Two qubits with antisymmetric exchange, and one mode with tilted coupling

With Pauli matrices X, Y, Z and an untruncated oscillator a, in units of a's quantum,
H = 0.25Z₁ + 0.5Z₂ + 0.25(X₁Z₂ − Z₁X₂) + a†a + (0.4(X₁ − X₂) + 0.2(Z₁ − Z₂))(a + a†).
Bound the ground energy E from below, by sums of squares and by constraints on the ground state's moments.

Bounds are rounded outwards (lower ones down, upper ones up). Gaps and percentages come from the printed numbers.

H is real. A Ritz state with up to 10 quanta gives E ≤ −1.31161419, which is S ≈ 0.399 below the uncoupled level at −0.913. Dropping the square A†A with A = 0.4(X₁ − X₂) + 0.2(Z₁ − Z₂) + a leaves −0.4 + 0.25Z₁ + 0.5Z₂ + 0.32X₁X₂ + 0.41X₁Z₂ − 0.09Z₁X₂ + 0.08Z₁Z₂, so E ≥ −1.4083, a gap of 0.24 S.

Any other squares A†A may be dropped too, if what remains acts on the qubits alone. Letting A combine a, a† and qubit operators of the same symmetry gives −1.3148, closing 97% of that gap. Further terms in A, the best pair first, with the runners-up in brackets:
X₂a and X₂a†: −1.31188, 99.7% closed (in their place, the pair with Z₁a would reach about −1.31221 and that with Z₁Z₂a −1.31281).

Allowing every A that is linear in the oscillator is the same as minimizing ⟨H⟩ over moments of degree 2 with all ⟨A†A⟩ ≥ 0, and gives −1.3116155. An eigenstate also has ⟨[H, O]⟩ = 0.
A ground state has ⟨O†[H, O]⟩ ≥ 0 as well, since O cannot lower its energy. One case limits the fourth moment:
O = a²: ⟨0.8(X₁a†²a − X₂a†²a) + 0.4(Z₁a†²a − Z₂a†²a) + 2a†²a²⟩ ≤ 0.

In the table O runs over the products whose commutator fits the degree, and ⟨Oᵢ†[H, Oⱼ]⟩ is a positive matrix.
constraints | moments | lower bound | gap/S | time
degree 2: squares | 51 | −1.3116155 | 3.3e-6 | 20 ms
and [H, O] | 51 | −1.31161468 | 1.2e-6 | 20 ms
and O†[H, O] | 51 | −1.31161468 | 1.2e-6 | 50 ms
degree 4: squares alone | 125 | −1.3116155 | 3.3e-6 | 40 ms
and O†[H, O] for O = a² | 125 | −1.31161459 | 1.0e-6 | 50 ms
and [H, O] | 125 | −1.31161432 | 3.3e-7 | 60 ms
and O†[H, O] | 125 | −1.31161429* | 2.5e-7 | 0.2 s
*Proved, but the solver was too inaccurate to tell whether these constraints give more.
Squares of degree 4 alone gain nothing, as their quartic terms cannot cancel. The solver's residuals are bounded with the ground state's ‖aᵏψ‖ ≤ 1.2ᵏ, which follows from taking those powers for O. Maximizing ⟨H⟩ under the last row's constraints gives E ≤ −1.3116141 with no trial state.

With ⟨H⟩ held below the Ritz bound, the sixth row encloses these moments of the equal mixture of ground states:
moment | first row's optimum (uncertified) | proved
⟨Z₁⟩ | −0.208 | [−0.2080, −0.2079]
⟨Z₂⟩ | −0.859 | [−0.8591, −0.8590]
⟨X₁Z₂⟩ | −0.843 | [−0.8433, −0.8432]
⟨Z₁X₂⟩ | 0.212 | [0.2120, 0.2121]
⟨X₁a⟩ | −0.687 | [−0.6868, −0.6867]
⟨Z₁a⟩ | 0.037 | [0.0366, 0.0367]
⟨X₂a⟩ | 0.383 | [0.3825, 0.3826]
⟨Z₂a⟩ | 0.569 | [0.5685, 0.5686]
⟨a²⟩ | 0.534 | [0.5340, 0.5341]